Is there a bond in the 6hγ state of an electron and the charges 1 and 2/3?

An electron in ℝ³ has H = −½Δ − 1/r_A − 2/(3r_B) in atomic units, with A and B fixed R apart. In ξ = (r_A+r_B)/R and η = (r_B−r_A)/R, the level that becomes 6h in the united atom, 6hγ, has axial angular momentum m = 4, no node in ξ and one node in η. With its energy E(R), does W = E + 2/(3R) have a well, or dip under its limit at infinite R?

Bounds are rounded outwards (lower ones down, upper ones up), with the well's depth rounded down and distances after "good to" up. The percentage comes from the printed numbers.

5gγ and 6hγ never cross, so at large R they end at −1/50 (n = 5 on A) and −1/72 (n = 6 on A), 6hγ with parabolic numbers n₁ = 0, n₂ = 1. There W ≈ −1/72 − 6/R² + 348/R³ (uncertified), which attracts at long range through the n = 6 state's dipole in the field of charge 2/3.

With E = −2p²/R², 2r_Ar_B(H−E) is the sum of X = −∂(ξ²−1)∂ + 16/(ξ²−1) + p²(ξ²−1) − (5/3)Rξ on ξ > 1 and Y = −∂(1−η²)∂ + 16/(1−η²) + p²(1−η²) − (1/3)Rη on |η| < 1. X's lowest eigenvalue α and Y's second β grow with p and cancel at the level, so 6hγ lies above a trial energy exactly when α + β > 0 there. On Laguerre and Legendre series, X and Y are diagonal plus a sum of squares. Dropping the squares beyond a cut gives exact floors under α and β, and zeroing the coefficients beyond it gives ceilings.
An uncertified scan of the curve suggests three distances, and their energies the trial value W = −0.01473, where p² = (1/3)R + 0.007365R²:
R = 50, p² ≈ 35.079: α ≥ −56.95 and β ≥ 57.07, so α + β ≥ 0.12.
R = 60, p² ≈ 46.514: α ≤ −66.3 and β ≤ 66.2, so α + β ≤ −0.1.
R = 70, p² ≈ 59.422: α ≥ −75.4 and β ≥ 75.9, so α + β ≥ 0.5.
So W is under −0.01473 at 60 but above it at 50 and 70, and has a minimum between. Shorter cuts at N Laguerre and L Legendre terms show how many that takes:
N | L | W(50) ≥ | W(60) ≤ | W(70) ≥ | well? | time
2 | 3 | −0.028474 | −0.013827 | −0.036880 | undecided | 7 ms
2 | 5 | −0.017148 | −0.014555 | −0.019222 | undecided | 7 ms
2 | 7 | −0.015132 | −0.014694 | −0.016167 | undecided | 6 ms
3 | 9 | −0.014696 | −0.014767 | −0.014630 | yes | 8 ms
4 | 11 | −0.014689 | −0.014768 | −0.014607 | yes | 8 ms

Closer triples narrow it. W(56) is at least 1.1×10⁻⁵ under W(54) and 3.3×10⁻⁶ under W(58). W(56.5) is at least 1.7×10⁻⁸ under W(56.4) and 1.8×10⁻⁸ under W(56.6). So a minimum lies within 0.1 of 56.5, where W ≤ −0.014787.

Here are more enclosures along 6hγ. The kinetic energy T, and W's slope, which the virial theorem gives as −(W+T)/R from unrounded values, are uncertified.
R | E | W + 1/72 | T | slope
34 | [−0.03207, −0.03206] | [0.00142, 0.00144] | 0.0230 | −0.00031
45 | [−0.029220, −0.029219] | [−0.000517, −0.000515] | 0.0181 | −8.2×10⁻⁵
56 | [−0.026692, −0.026691] | [−0.000899, −0.000897] | 0.0149 | −1.9×10⁻⁶
71 | [−0.023977, −0.023976] | [−0.000699, −0.000697] | 0.0133 | 1.9×10⁻⁵
90 | [−0.021731, −0.021730] | [−0.000435, −0.000433] | 0.0135 | 9.2×10⁻⁶
140 | [−0.018855, −0.018854] | [−0.000205, −0.000203] | 0.0138 | 2.4×10⁻⁶
200 | [−0.017334, −0.017333] | [−0.000112, −0.000110] | 0.0138 | 9.6×10⁻⁷

To cover the gaps between these points, note that the product RE falls as R grows, with slope −T. So a floor under E at R keeps W ≥ −0.0155 inwards as far as (RE + 2/3)/(−0.0155):
E(200) ≥ −0.0174 gives RW ≥ −3.48 + 2/3, good to 182.
E(182) ≥ −0.0177 gives RW ≥ −3.2214 + 2/3, good to 165.
E(165) ≥ −0.0181 gives RW ≥ −2.9865 + 2/3, good to 150.
E(150) ≥ −0.0186 gives RW ≥ −2.79 + 2/3, good to 137.
E(137) ≥ −0.019 gives RW ≥ −2.603 + 2/3, good to 125.
E(125) ≥ −0.0195 gives RW ≥ −2.4375 + 2/3, good to 115.
E(115) ≥ −0.02 gives RW ≥ −2.3 + 2/3, good to 105.4.
E(105.4) ≥ −0.0206 gives RW ≥ −2.17124 + 2/3, good to 97.1.
E(97.1) ≥ −0.0212 gives RW ≥ −2.05852 + 2/3, good to 89.8.
E(89.8) ≥ −0.0218 gives RW ≥ −1.95764 + 2/3, good to 83.3.
In all, 27 steps reach 0, the shortest 2.5 long at R = 55.7. W ≥ −0.01495 takes 60 steps (0.4 s). W ≥ −0.01481 takes 149 steps (1.0 s).

So the least W for R ≤ 200 is in [−0.01481, −0.014787], a gap of 2.6% of the depth 0.000898 that comes next. 6hγ is bound by at least 0.000898 hartree (0.024 eV) against −1/72. Multiplying both charges by t, at R/t, multiplies E by t² and the repulsion by t³, so it stays bound for t < 1 + 0.000898×56.5/(2/3), which is at least 1.076.